N-representability conditions along a potential curve: starting from 6 electrons in 5 orbitals of the molecule C=C1C(=O)C1O

We compare three geometries.
A. The molecule C₄H₄O₂ (SMILES C=C1C(=O)C1O, with its heavy atoms numbered from the left). Bond lengths in Å: C5–O6 1.40; O6–H10 0.96.
B. The molecule C₄H₄O₂, with its O6–H10 bond stretched from 0.96 to 1.60 Å. Bond lengths in Å: C5–O6 1.40.
C. The molecule C₄H₄O₂, with its O6–H10 bond stretched from 0.96 to 1.90 Å. Bond lengths in Å: C5–O6 1.40.

We keep 6 electrons in 5 atom-centred combinations of RHF/6-31G orbitals, and freeze the other 38. They are 1 = sp(O6→H10), 2 = s(H10), 3 = sp(C5→O6), 4 = sp(O6→C5), 5 = p(O6). At B, 1 = p(O6→H10). At C, 1 = p(O6→H10).

H = Σ h_pq E_pq + ½ Σ (pq|rs)(E_pq E_rs − δ_qr E_ps), where E_pq = a_p†a_q + b_p†b_q, and a and b annihilate up and down electrons. Our bounds are for this finite model, defined by these rounded integrals, with h_pq = h_qp, (pq|rs) = (qp|rs) = (rs|pq) and all others zero. Repulsion integrals under 6 were replaced by their mean field. All energies are in millihartree. H leaves out the nuclear repulsion and the frozen electrons' energy, which change with the geometry, so only the gaps can be compared between geometries. Each integral is given at A/B/C.
h11 = −4282/−3687/−3544, h22 = −2551/−2013/−1821, h33 = −2571/−2529/−2512, h44 = −4168/−4044/−3991, h55 = −3716/−3561/−3516, h12 = −426/−62/−12, h13 = −156/−65/−24, h14 = −225/−106/−73, h15 = −1/0/0, h23 = −68/−33/−24, h24 = −136/−39/4, h34 = −477/−511/−512, h45 = 1/1/1
(11|11) = 1055/832/785, (11|22) = 545/357/303, (11|33) = 415/414/412, (11|44) = 830/786/771, (11|55) = 770/711/697, (22|22) = 792/691/653, (22|33) = 289/236/217, (22|44) = 421/307/269, (22|55) = 420/306/268, (33|33) = 779/775/774, (33|44) = 529/529/528, (33|55) = 418/418/418, (44|44) = 1026/1035/1035, (44|55) = 764/771/773, (55|55) = 759/768/771
(12|12) = 18/8/6, (13|13) = 0/6/6, (14|14) = 78/75/72, (15|15) = 75/46/41, (24|24) = 7/0/0, (25|25) = 6/0/0, (34|34) = 15/15/15, (35|35) = 7/7/7, (45|45) = 70/73/73
(11|12) = −6/−24/−23, (11|13) = 30/17/12, (11|14) = 24/20/11, (11|23) = −6/0/0, (11|24) = 19/7/0, (11|34) = −17/−7/−6, (22|12) = 42/0/0, (22|13) = 17/15/12, (22|14) = 15/16/13, (22|23) = −10/0/0, (22|24) = −14/0/0, (33|13) = −11/−13/−12, (33|14) = 24/0/0, (33|23) = −17/−15/−13, (33|24) = 20/7/0, (33|34) = 27/28/29, (44|12) = −27/−31/−28, (44|13) = 15/8/0, (44|14) = 29/7/0, (44|23) = −7/0/0, (44|24) = 38/12/6, (44|34) = 0/7/7, (55|12) = −16/−23/−22, (55|13) = 18/10/7, (55|24) = 23/8/0, (55|34) = −6/0/0
(12|14) = 7/0/0, (14|24) = 0/−6/0, (14|34) = 9/0/0, (15|35) = 7/0/0, (15|45) = 30/13/8, (25|45) = 6/0/0, (35|45) = 7/7/6

We want one set of conditions that bounds the energy E of the lowest singlet well at all three geometries. Which are needed where? The variational 2-RDM (two-electron reduced density matrix) lower bound, or bootstrap, is a semidefinite program. Its unknowns are the one- and two-body moments (expectation values), and it minimizes ⟨H⟩ under conditions that the true state meets. The moments that it finds, the minimizer, need not be those of any state. They can be taken real, and averaged over spin rotations. We start with the sum rules ⟨N⟩ = 6, ⟨E_pq N⟩ = 6⟨E_pq⟩ and ⟨S²⟩ = 0, and with ⟨O†O⟩ ≥ 0 for every O that removes two electrons (the P condition), adds two (Q) or moves one (G). At each step we try further conditions, going on to larger ones, up to a limit, if none gains much. We shortlist them by their results, and from that list keep the cheapest that lowers the largest gap at least nine tenths as much as the best.

For orbital 1, say, α1 = a1†a1, β1 = b1†b1, α1′ = 1 − α1, n1 = E11, m1 = 2 − n1, q1 = n1 − 1, S1 is its spin, and z1 and s1 project on zero and single occupation. Numbers are computed in floating point unless they are called proved. Proved bounds are rounded outwards. Unproved energies and gains can be off by 1 in their last digit, as we round them so that they add up. Working uses the printed numbers, an expectation value given without working uses the unrounded moments, and a 0 may be a small number rounded.

The upper bounds come from trial states. Their main configurations are given as the number of electrons in each orbital, with their weights rounded down.
At A, the lowest singlet eigenvector is at −14389.140, with 11112 28.2%, 20112 23.0%, 11022 18.5%, 20022 12.2%, 20202 5.1%, 11202 5.0%.
At B, the lowest singlet eigenvector is at −12814.271, with 11112 38.6%, 11022 25.3%, 20112 13.3%, 11202 7.0%, 20022 6.7%, 20202 3.2%.
At C, the lowest singlet eigenvector is at −12440.168, with 11112 44.3%, 11022 28.5%, 20112 8.6%, 11202 8.2%, 20022 4.3%, 20202 2.1%.

Step 1. P, Q and G leave gaps of 0.977, 2.221 and 2.538.

We look at A. We show a few of the moments, rounded, in units of 10⁻⁴. We mostly pick ones that differ a lot from the trial state's, or that a test below depends on.
moment | meaning | trial state | minimizer
S1·S2 | spin correlation of sp(O6→H10) and s(H10) | −3887 | −3904
S1·S3 | spin correlation of sp(O6→H10) and sp(C5→O6) | −77 | −111
S1·S4 | spin correlation of sp(O6→H10) and sp(O6→C5) | 73 | 109
S2·S3 | spin correlation of s(H10) and sp(C5→O6) | 69 | 103
S3·S4 | spin correlation of sp(C5→O6) and sp(O6→C5) | −4123 | −4140
E15² | a pair from p(O6) to sp(O6→H10) | −90 | −107
E45² | a pair from p(O6) to sp(O6→C5) | −88 | −111
Against the trial state, the minimizer changes the terms of H that move no electrons by −1.64. Among the others, it saves most on moving a pair from p(O6) to sp(O6→C5) (−0.16), then a pair from p(O6) to sp(O6→H10) (−0.12), then a pair from sp(O6→H10) to sp(O6→C5) (−0.08).

To find the numbered tests, we scan thousands of simple inequalities at the minimizer, and pick a few that it breaks, favouring short ones with a large estimated gain.

Erdahl's T2 condition is ⟨O†O + OO†⟩ ≥ 0 for any sum O of products of a creator followed by two annihilators. The three-body terms cancel.
(1) This tests the amplitude for moving an electron from s(H10) to sp(C5→O6) with the T2 operators u = b1†a1a2, v = b4†a3a4 and w = b4†a2a4, writing (u,v) for ⟨u†v + vu†⟩.
(u,u) = ⟨α1β1′α2 + α1′β1α2′⟩ = ⟨β1 − α1β1 + α1α2 − β1α2⟩ = 6660 − 4056 + 14 − 2617 = 1
(v,v) = ⟨α3α4β4′ + α3′α4′β4⟩ = ⟨β4 + α3α4 − α3β4 − α4β4⟩ = 6152 + 5 − 2765 − 3384 = 8
(w,w) = ⟨α2α4β4′ + α2′α4′β4⟩ = ⟨β4 + α2α4 − α2β4 − α4β4⟩ = 6152 + 2103 − 2184 − 3384 = 2687
(u,v) = 0
(u,w) = ⟨a1†b4†b1a4⟩ = −73
(v,w) = ⟨a3†a2α4 − a3†a2β4⟩ = 17 − (−114) = 131
For O = 18u − 13v + w, (O,O) = 324(1) + 169(8) + 2687 − 468(0) + 36(−73) − 26(131) = −1671, which is impossible. The trial state gives 123.

We look at B.
moment | meaning | trial state | minimizer
S1·S2 | spin correlation of p(O6→H10) and s(H10) | −5321 | −5343
S1·S3 | spin correlation of p(O6→H10) and sp(C5→O6) | −158 | −222
S1·S4 | spin correlation of p(O6→H10) and sp(O6→C5) | 149 | 223
S2·S3 | spin correlation of s(H10) and sp(C5→O6) | 134 | 207
E45² | a pair from p(O6) to sp(O6→C5) | −88 | −165
Against the trial state, the minimizer changes the terms of H that move no electrons by −3.46. Among the others, it saves most on moving a pair from p(O6) to sp(O6→C5) (−0.56).

(2) This tests the spins and occupations of p(O6→H10), s(H10) and sp(C5→O6) with the T2 operators u = b1†a1a2, v = b3†a3a4 and w = b3†a2a3.
(u,u) = ⟨α1β1′α2 + α1′β1α2′⟩ = ⟨β1 − α1β1 + α1α2 − β1α2⟩ = 5913 − 2352 + 23 − 3585 = −1, which is already impossible
(v,v) = ⟨α3β3′α4 + α3′β3α4′⟩ = ⟨β3 − α3β3 + α3α4 − β3α4⟩ = 3804 − 1055 + 7 − 2746 = 10
(w,w) = ⟨α2α3β3′ + α2′α3′β3⟩ = ⟨β3 + α2α3 − α2β3 − α3β3⟩ = 3804 + 1547 − 1409 − 1055 = 2887
(u,v) = 0
(u,w) = ⟨a1†b3†b1a3⟩ = 148
(v,w) = ⟨−a4†a2α3 + a4†a2β3⟩ = −49 + (−62) = −111
For O = 16u − 6v − w, (O,O) = 256(−1) + 36(10) + 2887 − 192(0) − 32(148) + 12(−111) = −3077, which is impossible. The trial state gives 243.

We look at C.
moment | meaning | trial state | minimizer
z5 | p(O6) empty | 4 | 12
S1·S3 | spin correlation of p(O6→H10) and sp(C5→O6) | −191 | −263
S1·S4 | spin correlation of p(O6→H10) and sp(O6→C5) | 181 | 265
S2·S3 | spin correlation of s(H10) and sp(C5→O6) | 169 | 251
E45² | a pair from p(O6) to sp(O6→C5) | −95 | −189
Against the trial state, the minimizer changes the terms of H that move no electrons by −3.35. Among the others, it saves most on moving a pair from p(O6) to sp(O6→C5) (−0.69).

(3) This tests the spins and occupations of p(O6→H10), s(H10) and sp(C5→O6) with the T2 operators u = b1†a1a2, v = b5†a2a5 and w = b3†a2a3.
(u,u) = ⟨α1β1′α2 + α1′β1α2′⟩ = ⟨β1 − α1β1 + α1α2 − β1α2⟩ = 5587 − 1537 + 18 − 4069 = −1, which is already impossible
(v,v) = ⟨α2α5β5′ + α2′α5′β5⟩ = ⟨α5′ − α2α5′ + α2β5′ − α5′β5′⟩ = 16 − 12 + 6 − 12 = −2, which is already impossible
(w,w) = ⟨α2α3β3′ + α2′α3′β3⟩ = ⟨β3 + α2α3 − α2β3 − α3β3⟩ = 3804 + 1705 − 1538 − 1046 = 2925
(u,v) = ⟨a1†b5†b1a5⟩ = 0
(u,w) = ⟨a1†b3†b1a3⟩ = 176
(v,w) = ⟨−a3†b5†b3a5⟩ = 1
For O = 16u − 7v − w, (O,O) = 256(−1) + 49(−2) + 2925 − 224(0) − 32(176) + 14(1) = −3047, which is impossible. The trial state gives 618. Mixing in 3047/3665 ≈ 83% of the trial state would repair it, so alone it can close at most that much of the gap.

(4) X = β1 + β2 + α5′ − α1 − β5′ takes integer values, so X(X − 1) ≥ 0.
⟨½X(X − 1)⟩ = ⟨α1 + β5′ − α1β1 − α1β2 + β1β2 − α1α5′ + β1α5′ + α1β5′ − β1β5′ + β2α5′ − β2β5′ − α5′β5′⟩ = 5587 + 16 − 1537 − 4069 + 18 − 16 + 16 + 16 − 16 + 6 − 12 − 12 = −3, which is impossible. The trial state gives 7.2.

T1 is like T2, but for products of three annihilators. Braces limit O to some orbitals. Three sets in braces give the orbitals for each of O's three factors. Doublet or quartet limits O to that spin. We can ask that a few orbitals have a positive reduced density matrix, with only the electron numbers and spins that the other orbitals can complete. Its higher moments are new unknowns, shared with any other condition on those orbitals.
A condition's cost is its number of Lagrange multipliers: one for an equation or inequality, and r(r + 1)/2 for each spin block with r rows, which makes 1000 for P, Q and G. Its gain is the rise in the bound when we add it and solve again.
To search for good orbitals for a type of condition, we estimate the gains of many choices at one geometry, solve with up to three of the most promising, and list the best at that geometry. Other candidates may just take the orbitals of a numbered test. In all we solve with 20 conditions, and list 11.
condition | cost | gain at A | gain at B | gain at C | largest gap
(1) alone | 1 | 0.239 | 0.288 | 0.211 | 2.327
(2) alone | 1 | 0.000 | 0.409 | 0.305 | 2.233
(3) alone | 1 | 0.000 | 0.295 | 0.375 | 2.163
quartet T2 on {2,5} | 3 | 0.001 | 0.021 | 0.046 | 2.492
(1) with any coefficients | 6 | 0.243 | 0.355 | 0.300 | 2.238
(2) with any coefficients | 6 | 0.044 | 0.440 | 0.311 | 2.227
(3) with any coefficients | 6 | 0.011 | 0.474 | 0.713 | 1.825
density matrix of {2,5} | 15 | 0.001 | 0.021 | 0.046 | 2.492
(4) for every choice of orbitals | 30 | 0.000 | 0.039 | 0.057 | 2.481
T1 on {1,3,4} | 37 | 0.004 | 0.275 | 0.268 | 2.270
T1 on {2,3}{2,3}{1,3,4} | 58 | 0.135 | 0.602 | 0.649 | 1.889
We keep (3) with any coefficients, and the gaps become 0.966, 1.747 and 1.825.

Step 2. The largest gap is at C.
moment | meaning | trial state | minimizer
m5 | holes in p(O6) | 7 | 55
q1q3 | excess electrons in p(O6→H10) times excess electrons in sp(C5→O6) | −83 | −40
S1·S3 | spin correlation of p(O6→H10) and sp(C5→O6) | −191 | −236
S2·S3 | spin correlation of s(H10) and sp(C5→O6) | 169 | 224
E45² | a pair from p(O6) to sp(O6→C5) | −95 | −168

(5) This tests the amplitude for moving an electron from p(O6→H10) to sp(C5→O6) with the T2 operators u = b1†a3a4, v = b3†a1a2 and w = b1†a1a4.
(u,u) = ⟨β1′α3α4 + β1α3′α4′⟩ = ⟨β1 − β1α3 − β1α4 + α3α4⟩ = 9
(v,v) = ⟨α1α2β3′ + α1′α2′β3⟩ = ⟨β3 + α1α2 − α1β3 − α2β3⟩ = 17
(w,w) = ⟨α1β1′α4 + α1′β1α4′⟩ = ⟨β1 − α1β1 + α1α4 − β1α4⟩ = 4193
(u,v) = 0
(u,w) = ⟨−a3†a1β1 + a3†a1α4⟩ = −222
(v,w) = ⟨−a4†b3†b1a2⟩ = −89
For O = 18u + 4v + w, (O,O) = 324(9) + 16(17) + 4193 + 144(0) + 36(−222) + 8(−89) = −1323, which is impossible. The trial state gives 685. So alone it can close at most 1323/2008 ≈ 66% of the gap.

We solve with 12 conditions, and list 6.
condition | cost | gain at A | gain at B | gain at C | largest gap
(5) alone | 1 | 0.000 | 0.000 | 0.120 | 1.747
quartet T2 on {2,5} | 3 | 0.000 | 0.000 | 0.001 | 1.824
(5) with any coefficients | 6 | 0.000 | 0.000 | 0.122 | 1.747
T2 on {2,4}†{3}{4} | 13 | 0.000 | 0.000 | 0.002 | 1.823
T1 on {1,2,4} | 37 | 0.005 | 0.043 | 0.026 | 1.799
T1 on {2,3}{2,3}{1,3,4} | 58 | 0.125 | 0.359 | 0.405 | 1.420
We keep T1 on {2,3}{2,3}{1,3,4}, and the gaps become 0.841, 1.388 and 1.420.

Step 3. The largest gap is at C. The unit is now 10⁻⁵.
moment | meaning | trial state | minimizer
s1 | p(O6→H10) singly occupied | 81042 | 80909
S1·S3 | spin correlation of p(O6→H10) and sp(C5→O6) | −1914 | −2326
S1·S4 | spin correlation of p(O6→H10) and sp(O6→C5) | 1805 | 2201
E21 | an electron from p(O6→H10) to s(H10) | 72938 | 73015
E45² | a pair from p(O6) to sp(O6→C5) | −951 | −1600

(6) This tests the amplitude for moving two electrons from p(O6→H10) and sp(C5→O6) to s(H10) and sp(O6→C5) with the T2 operators u = b1†a1a2, v = b4†a2a4 and w = b4†a1a3.
(u,u) = ⟨α1β1′α2 + α1′β1α2′⟩ = ⟨β1 − α1β1 + α1α2 − β1α2⟩ = 83
(v,v) = ⟨α2α4β4′ + α2′α4′β4⟩ = ⟨β4 + α2α4 − α2β4 − α4β4⟩ = 25803
(w,w) = ⟨α1α3β4′ + α1′α3′β4⟩ = ⟨β4 + α1α3 − α1β4 − α3β4⟩ = 22418
(u,v) = ⟨a1†b4†b1a4⟩ = −1467
(u,w) = ⟨−a2†b4†b1a3⟩ = −623
(v,w) = ⟨a2†a4†a3a1⟩ = 18862
For O = 20u + 2v − w, (O,O) = 400(83) + 4(25803) + 22418 + 80(−1467) − 40(−623) − 4(18862) = −9058, which is impossible. The trial state gives 5031.

T2′ extends T2 by letting each of its two squares add its own single annihilators, on any of the same orbitals, to O.
We solve with 17 conditions, and list 8.
condition | cost | gain at A | gain at B | gain at C | largest gap
(6) with any coefficients | 6 | 0.016 | 0.093 | 0.078 | 1.342
T2 on {2,4}†{3}{4} | 13 | 0.000 | 0.000 | 0.000 | 1.420
T1 on {2,3,4} | 37 | 0.000 | 0.002 | 0.011 | 1.409
T2 on {3,4}†{1,2}{1,2} | 39 | 0.001 | 0.098 | 0.107 | 1.313
quartet T2 on {1,2,3} | 45 | 0.167 | 0.136 | 0.057 | 1.363
quartet T2 on {2,3,4} | 45 | 0.150 | 0.247 | 0.144 | 1.276
density matrix of {1,2,4} | 91 | 0.380 | 0.598 | 0.539 | 0.881
T2′ on {3,4}†{1,2}{1,2} | 139 | 0.014 | 0.133 | 0.123 | 1.297
We keep the density matrix of {1,2,4}, and the gaps become 0.461, 0.790 and 0.881.

Step 4. The largest gap is at C.
moment | meaning | trial state | minimizer
m5 | holes in p(O6) | 73 | 347
q1q3 | excess electrons in p(O6→H10) times excess electrons in sp(C5→O6) | −828 | −569
S1·S3 | spin correlation of p(O6→H10) and sp(C5→O6) | −1914 | −2242
S2·S3 | spin correlation of s(H10) and sp(C5→O6) | 1687 | 2023
E45² | a pair from p(O6) to sp(O6→C5) | −951 | −1551

(7) This tests the amplitude for moving an electron from p(O6→H10) to sp(C5→O6) with the T2 operators u = b1†a3a4, v = b3†a1a2 and w = b2†a2a4.
(u,u) = ⟨β1′α3α4 + β1α3′α4′⟩ = ⟨β1 − β1α3 − β1α4 + α3α4⟩ = 122
(v,v) = ⟨α1α2β3′ + α1′α2′β3⟩ = ⟨β3 + α1α2 − α1β3 − α2β3⟩ = 120
(w,w) = ⟨α2β2′α4 + α2′β2α4′⟩ = ⟨β2 − α2β2 + α2α4 − β2α4⟩ = 39080
(u,v) = 0
(u,w) = ⟨−a3†b2†b1a2⟩ = 2232
(v,w) = ⟨a4†b3†b2a1⟩ = 459
For O = 17u + 4v − w, (O,O) = 289(122) + 16(120) + 39080 + 136(0) − 34(2232) − 8(459) = −3302, which is impossible. The trial state gives 5911. So alone it can close at most 3302/9213 ≈ 36% of the gap.

We solve with 16 conditions, and list 7.
condition | cost | gain at A | gain at B | gain at C | largest gap
(7) alone | 1 | 0.000 | 0.000 | 0.012 | 0.869
T1 on {1,2,3} | 37 | 0.000 | 0.000 | 0.000 | 0.881
T1 on {2,3,4} | 37 | 0.000 | 0.006 | 0.022 | 0.859
density matrix of {1,3,4} | 91 | 0.131 | 0.460 | 0.593 | 0.330
T1 on {3,4}{1,2,4}{2,3,4} | 146 | 0.071 | 0.119 | 0.154 | 0.727
T1 on {1,2}{3,4}{1,2,3,4} | 146 | 0.064 | 0.112 | 0.182 | 0.699
T2 on {1,2}†{3,4}{1,3,4} | 157 | 0.015 | 0.066 | 0.133 | 0.748
We keep the density matrix of {1,3,4}, and the gaps become 0.330, 0.330 and 0.288.

Step 5. The largest gap is at B.
moment | meaning | trial state | minimizer
m5 | holes in p(O6) | 84 | 150
z5 | p(O6) empty | 42 | 69
q1m5 | excess electrons in p(O6→H10) times holes in p(O6) | 54 | 129
S2·S5 | spin correlation of s(H10) and p(O6) | 0 | −7
E45² | a pair from p(O6) to sp(O6→C5) | −883 | −1131

(8) W = 2 S2·S5 + S1·S5 vanishes unless p(O6) has an unpaired electron. If only orbital 2 has one too, W ≥ −3/2, and if only 1 has, W ≥ −¾. If both have, W is ¾ in the quartet and −¾ ± ½√3 in the doublets. So, rounding down, W ≥ −(13/8) s5.
⟨(13/8) s5 + 2 S2·S5 + S1·S5⟩ = (13/8)(11) + 2(−7) + (−7) ≈ −3.1, which is impossible. The trial state gives 0.4.

(9) This tests the amplitude for moving an electron from s(H10) to sp(O6→C5) with the T2 operators u = b5†a2a5 and v = b5†a4a5.
(u,u) = ⟨α2α5β5′ + α2′α5′β5⟩ = ⟨α5′ − α2α5′ + α2β5′ − α5′β5′⟩ = 75 − 43 + 38 − 69 = 1
(v,v) = ⟨α4α5β5′ + α4′α5′β5⟩ = ⟨α5′ − α4α5′ + α4β5′ − α5′β5′⟩ = 75 − 64 + 67 − 69 = 9
(u,v) = ⟨−a4†a2α5′ + a4†a2β5′⟩ = −(−18) + (−9) = 9
For O = 2u − v, (O,O) = 4(1) + 9 − 4(9) = −23, which is impossible. The trial state gives 0.5.

We solve with 26 conditions, and list 12. From a long list like this one we also drop some at random, but never the best of all at that geometry.
condition | cost | gain at A | gain at B | gain at C | largest gap
(8) alone | 1 | 0.000 | 0.005 | 0.000 | 0.330
(9) with any coefficients | 3 | 0.008 | 0.010 | 0.008 | 0.322
T2 on {5}†{5}{2,4} | 13 | 0.008 | 0.010 | 0.008 | 0.322
T1 on {1,2,3} | 37 | 0.000 | 0.003 | 0.009 | 0.330
density matrix of {1,2,3} | 91 | 0.121 | 0.168 | 0.158 | 0.209
density matrix of {1,2,5} | 91 | 0.011 | 0.012 | 0.008 | 0.319
T1 on {1,2}{1,3,4}{1,3,4} | 130 | 0.022 | 0.051 | 0.052 | 0.308
T2 on {1,2,3,4}†{1,2}{1,2} | 146 | 0.000 | 0.003 | 0.009 | 0.330
T1 on {3,4}{1,2,3}{1,2,4} | 181 | 0.090 | 0.095 | 0.080 | 0.240
T1 on {1,2,3,4} | 220 | 0.103 | 0.103 | 0.089 | 0.227
density matrices of {1,2,3}, {2,3,4} and {2,4,5} | 273 | 0.281 | 0.257 | 0.238 | 0.073
T2′ on {1,2}†{1,3,4}{1,3,4} | 372 | 0.001 | 0.035 | 0.036 | 0.329
We keep the density matrices of {1,2,3}, {2,3,4} and {2,4,5}, and the gaps become 0.049, 0.073 and 0.050.

The non-parallelity error, the largest gap less the smallest, has gone from 1.561 to 0.024. For comparison, P, Q and G would leave 0.179, 0.472 and 0.563 with all of T1 at a cost of 875, or 0.000, 0.014 and 0.021 with all of T2′ at a cost of 10455.

For the conditions that we kept, the Lagrange multipliers write H as a constant plus terms with nonnegative expectation values (a sum-of-squares certificate, too long to print). Rounding them and the trial states, checking in exact arithmetic and rounding the result outwards proves −14389.190 ≤ E(A) ≤ −14389.140, −12814.344 ≤ E(B) ≤ −12814.270 and −12440.218 ≤ E(C) ≤ −12440.167.
Evaluating the certificate in the trial state shows where the remaining gap at B is, rounded so as to add up: 0.023 in P, 0.013 in Q, 0.010 in G, 0.006 in the density matrix of {1,2,4}, 0.009 in the density matrix of {1,3,4} and 0.012 in the density matrices of {1,2,3}, {2,3,4} and {2,4,5}. The other conditions have under 0.001 each.